Weighted cluster bounds for the Hubbard model on the triangular lattice at n = 1/4

Spin-½ electrons move on an infinite two-dimensional lattice. The bond vectors, in the lattice basis, are (1,0), (0,1), (1,1). Each site has six bonds.

  H = −Σ_bonds t T_ij + Σ_sites U d_i,

with T_ij = Σ_σ (c†_iσ c_jσ + h.c.), n_i = n_i↑ + n_i↓ and d_i = n_i↑ n_i↓. Here t = 1 and U = 8. There are n = 1/4 electrons per site, and e is the ground-state energy per site. How well do clusters of 2 to 8 sites, and stars, bound e from below?

Bounds are rounded outwards (lower ones down, upper ones up), and levels are rounded down unless marked “about”; a tiny safety margin can shift even round values. Unless stated otherwise, gaps and percentages come from the printed numbers.

Single bonds. Sharing each site's terms equally among its bonds writes H as a sum of two-site operators h.
  3 per cell: h = −T_12 + (4/3)(d_1 + d_2). Its covalent and even ionic singlets form [[0, −2], [−2, 4/3]]. With N = 0 to 4 electrons the lowest levels are 0, −1, 2/3 − (2/3)√10 ≥ −1.4416, 1/3 and 8/3.
A bond holds N = 1/2 on average, and the cheapest mixture has N = 0 and 1, with weights 1/2 and 1/2, so e ≥ 3 × [1/2 × (0) + 1/2 × (−1)] = −1.5000.

Stars. Give each site its own terms, with μ = −2.5, and half of each of its bonds. Its neighbours then enter through a single orbital 2, with hopping ½√(Σt²).
  Σt² = 6 × 1², so h = −√1.5 T_12 + 8 d_1 + 2.5 n_1, with lowest levels 0, −0.5, −0.9325, 7.75 − 0.25√465 ≥ 2.3590 and 13 for N = 0 to 4.
So e ≥ −0.9325 − 2.5 × 0.25 = −1.5575.

Upper bounds come from trial states. Uncorrelated sites, filled at random so as to minimize just the on-site terms, have energy 0. A Hartree–Fock state with no appreciable local spins and about equal densities on all sites gives e ≤ −1.0590. Separate strips holding 5/6 of the bonds, in matrix-product states of bond dimension 50, give e ≤ −0.9855. A gap is the distance from a lower bound to −1.0590, relative to the energy 1.0590 gained over the uncorrelated sites.

Anderson's clusters. Averaging a ground state over the lattice's symmetries keeps its energy and gives equivalent terms equal means. So if a cluster operator h has the same total coefficient, for each type of term, as one cell of H − μ Σ n_i, then e − 0.25μ = ⟨h⟩, which is at least the lowest level λ of h over all sectors of particle number and Sᶻ. Each bound has its own best μ, and a cluster's means refer to a mixture of the lowest states of h with the right density. The table gives the lower bound on e when each total is shared equally, and when the shares are optimized. Sites are named by position, so 10 is the site at (1,0).
row | sites | shape | bonds | largest sector | equal weights | optimized | gap | seconds
(a) | 00 01 11 | triangle | 3 | 9 | −1.5001 | −1.5001 | 42% | <0.1
(b) | 00 01 10 11 | two triangles | 5 | 36 | −1.5370 | −1.5001 | 42% | <0.1
(c) | 00 01 02 11 12 | three triangles | 7 | 100 | −1.5103 | −1.4472 | 37% | 0.1
(d) | 00 01 02 11 12 22 | four triangles | 9 | 400 | −1.5271 | −1.4285 | 35% | 0.3
(e) | 00 01 10 11 12 21 | four triangles | 9 | 400 | −1.5196 | −1.4277 | 35% | 0.4
(f) | 00 01 10 11 12 21 22 | six triangles | 12 | 1225 | −1.4950 | −1.4204 | 34% | 0.8
(g) | 00 01 02 10 11 12 21 22 | seven triangles | 14 | 4900 | −1.5167 | −1.4197 | 34% | 9
With equal weights (b), (c), (d), (e) and (g) each lose to some smaller cluster. Optimized, (c) with 5 sites beats every equal-weight row.

Number the sites as listed, from 1. Row (c) has bonds 12 14 23 24 25 35 45. Its optimized weights, at μ = −4.93, round to
  h = −1.15(T_12 + T_23)/2 − 0.57(T_14 + T_35)/2 − 0.91(T_24 + T_25)/2 − 0.37 T_45 + 2.28(d_1 + d_3)/2 + 2.7 d_2 + 3.02(d_4 + d_5)/2 + 1.35(n_1 + n_3)/2 + 1.78 n_2 + 1.8(n_4 + n_5)/2.
With 0, 1, 2, … electrons the lowest levels are about 0.00, −0.215, −0.215, 0.52, 1.52, 3.09, 4.78, 7.17, 9.98, 13.04, 17.86. The proved minimum gives e ≥ −0.2151 − 4.93 × 0.25 = −1.4476. A separate certificate, not shown, has less rounded coefficients, and its own minimum over all particle numbers gives −1.4472.

Row (d) has bonds 12 14 23 24 25 35 45 46 56. Its optimized weights, at μ = −5.12, round to
  h = −1.83(T_12 + T_14 + T_23 + T_35 + T_46 + T_56)/6 − 1.17(T_24 + T_25 + T_45)/3 + 2.32(d_1 + d_3 + d_6)/3 + 5.68(d_2 + d_4 + d_5)/3 + 1.52(n_1 + n_3 + n_6)/3 + 3.6(n_2 + n_4 + n_5)/3.
The levels are about 0.00, −0.148, −0.149, 0.37, 0.93, 1.87, 2.91, 4.51, 6.20, 8.33, 11.19, 14.72, 18.24. The proved minimum gives e ≥ −0.1488 − 5.12 × 0.25 = −1.4288. A separate certificate with less rounded coefficients gives −1.4285.

Row (e) has bonds 12 13 14 24 25 34 36 45 46. Its optimized weights, at μ = −5.11, round to
  h = −0.25(T_12 + T_13)/2 − 0.5 T_14 − 1.01(T_24 + T_34)/2 − 0.17(T_25 + T_36)/2 − 1.07(T_45 + T_46)/2 + 0.98 d_1 + 1.89(d_2 + d_3)/2 + 3.53 d_4 + 1.6(d_5 + d_6)/2 + 0.62 n_1 + 1.2(n_2 + n_3)/2 + 2.26 n_4 + 1.03(n_5 + n_6)/2.
The levels are about 0.00, −0.150, −0.150, 0.40, 1.01, 1.76, 2.89, 4.12, 5.51, 7.08, 8.80, 12.15, 18.22. The proved minimum gives e ≥ −0.1505 − 5.11 × 0.25 = −1.4280. A separate certificate with less rounded coefficients gives −1.4277.

Row (f) has bonds 12 13 14 24 25 34 36 45 46 47 57 67. In its certificate, at μ = −5.23, h is the sum over rows of the coefficient times the average of the operators.
operators | equal share | mean at equal shares (uncertified) | optimized coefficient, rounded
T_ij, total −3:
  T_12, T_13, T_25, T_36, T_57, T_67 | 1/2 | 0.42 | −0.17
  T_14, T_24, T_34, T_45, T_46, T_47 | 1/2 | 0.62 | −2.83
d_i, total 8:
  d_1, d_2, d_3, d_5, d_6, d_7 | 6/7 | 0.004 | 4
  d_4 | 1/7 | 0.03 | 4
n_i, total 5.23:
  n_1, n_2, n_3, n_5, n_6, n_7 | 6/7 | 0.21 | 2.75
  n_4 | 1/7 | 0.47 | 2.48
The levels are about 0.00, −0.113, −0.113, 0.37, 0.86, 1.38, 1.92, 2.72, 3.79, 4.88, 6.00, 7.15, 8.32, 11.74, 18.46. The proved minimum gives e ≥ −0.1131 − 5.23 × 0.25 = −1.4206. A separate certificate with less rounded coefficients gives −1.4204. Equal weights let ⟨n_4⟩ exceed ⟨n_1⟩ by 0.26, and the optimum brings both to about 0.25.

Reweighting (f) gains 0.0746, or 17% of its gap at equal weights. By the unrounded bounds of separate runs, reweighting only n_i gives 94% of that gain, only T_ij gives 93% and only d_i gives 37%. Reweighting all but n_i gives 94%, all but T_ij gives 97% and all but d_i gives 94%.

The gap 0.3614 of (f) splits among the terms of H by the difference of their uncertified means:
term | coefficient per site | mean in the bound | in the best trial state | part of the gap
T_ij | −3 | 0.49038 | 0.39452 | 0.2876
d_i | 8 | 0.00635 | 0.01557 | 0.0738

Result: −1.4197 ≤ e ≤ −1.0590, a gap of 34%. The lower bound comes from row (g), by a separate certificate that is not shown.